A Delsarte–Yudin test of an eigenspace embedding of the point graph of a generalized quadrangle of order (2, 2) as a ground state of 1/(r² + 1) on S⁸

N = 15 classical particles lie on the unit sphere in ℝ⁹, and r is the chord between two. The energy E sums 1/(r² + 1) over all 105 pairs, and E₀ is its minimum. The candidate is the vertices of the point graph of a generalized quadrangle of order (2, 2), which is distance-regular with intersection array {6, 4; 1, 3}, projected on the eigenspace 1 of its adjacency matrix and normalized.

Bounds are rounded outwards (lower ones down, upper ones up). Unlike other decimals, differences from a bound (also as percentages) use its printed value.

A vertex has 6, 8 others at graph distances 1, 2. The eigenvalue equation for the inner products t_i at distance i reads 6t₁ = 1, 1 + t₁ + 4t₂ = t₁, so they are 1/6, −1/4. Their squares sum to 5/3 over all vertices, which confirms the dimension 15/(5/3) = 9.

With t = x·y = 1 − r²/2, a pair has f(t) = 1/(3 − 2t). The zonal polynomials of S⁸ are P₁ = t, P₂ = (9t² − 1)/8, P₃ = (11t³ − 3t)/8, … Decimals are calculated from unrounded values, and then rounded.
t | partners n | f | P₂ | P₃
−1/4 | 8 | 2/7 | −7/128 | 37/512
1/6 | 6 | 3/8 | −3/32 | −97/1728
So E/N = ½ Σ n f = 127/56. The candidate's structure factors S_k = 1 + Σ n P_k are S₁ = 0, S₂ = 0, S₃ = 715/576, so it's a 2-design. Any configuration's S_k are sums of squares, and for h = Σ c_k P_k,
2E/N = 15c₀ − h(1) + Σ n (f − h) + Σ_(k≥1) c_k S_k.
A bound needs h ≤ f and c₁, c₂, … ≥ 0.

Interpolating f at its own −1/4, −1/4, 1/6, 1/6 gives Newton coefficients 2/7, 8/49, 6/49, 9/98, and h = 3295/9408 + (4271/17248) P₁ + (20/147) P₂ + (36/539) P₃. It proves E₀/N ≥ 2.2264, and misses the candidate by (c₃S₃)/2 ≈ 0.0415.

In an ideal 2-design, the 14 partners would have Σt = −1, Σt² = 2/3. Radau quadrature puts them at −1 and the root of 39t + 1, with weights 0.66, 13.34. The divided differences of f at −1, −1/39, −1/39 are
order 0: 1/5, 39/119, 39/119
order 1: 78/595, 3042/14161
order 2: 6084/70805
Newton's products expand as
t + 1 = 1 + P₁
(t + 1)(t + 1/39) = 16/117 + (40/39) P₁ + (8/9) P₂
So h = 4855/14161 + (15522/70805) P₁ + (5408/70805) P₂. The slack f − h = (6084/70805)(t + 1)(t + 1/39)²/(3/2 − t) is nonnegative on [−1, 1). Hence E₀/N ≥ (15c₀ − h(1))/2 = (15 × 4855/14161 − 9041/14161)/2, and
2.2521 ≤ E₀/N ≤ 2.2679.

These bounds differ by 0.0158, which is 8.0% of the 0.198 saved over random positions. Of the slack, 47.1% comes from t = −1/4 and 52.9% from t = 1/6. The candidate is not a ground state: numerical descent reaches a verified E/N ≤ 2.2567, which is below the candidate's E/N by 0.0112, or 71% of the gap. So 2.2521 ≤ E₀/N ≤ 2.2567.

Lower degrees give 2.227 (degree 1, contacts at −0.071).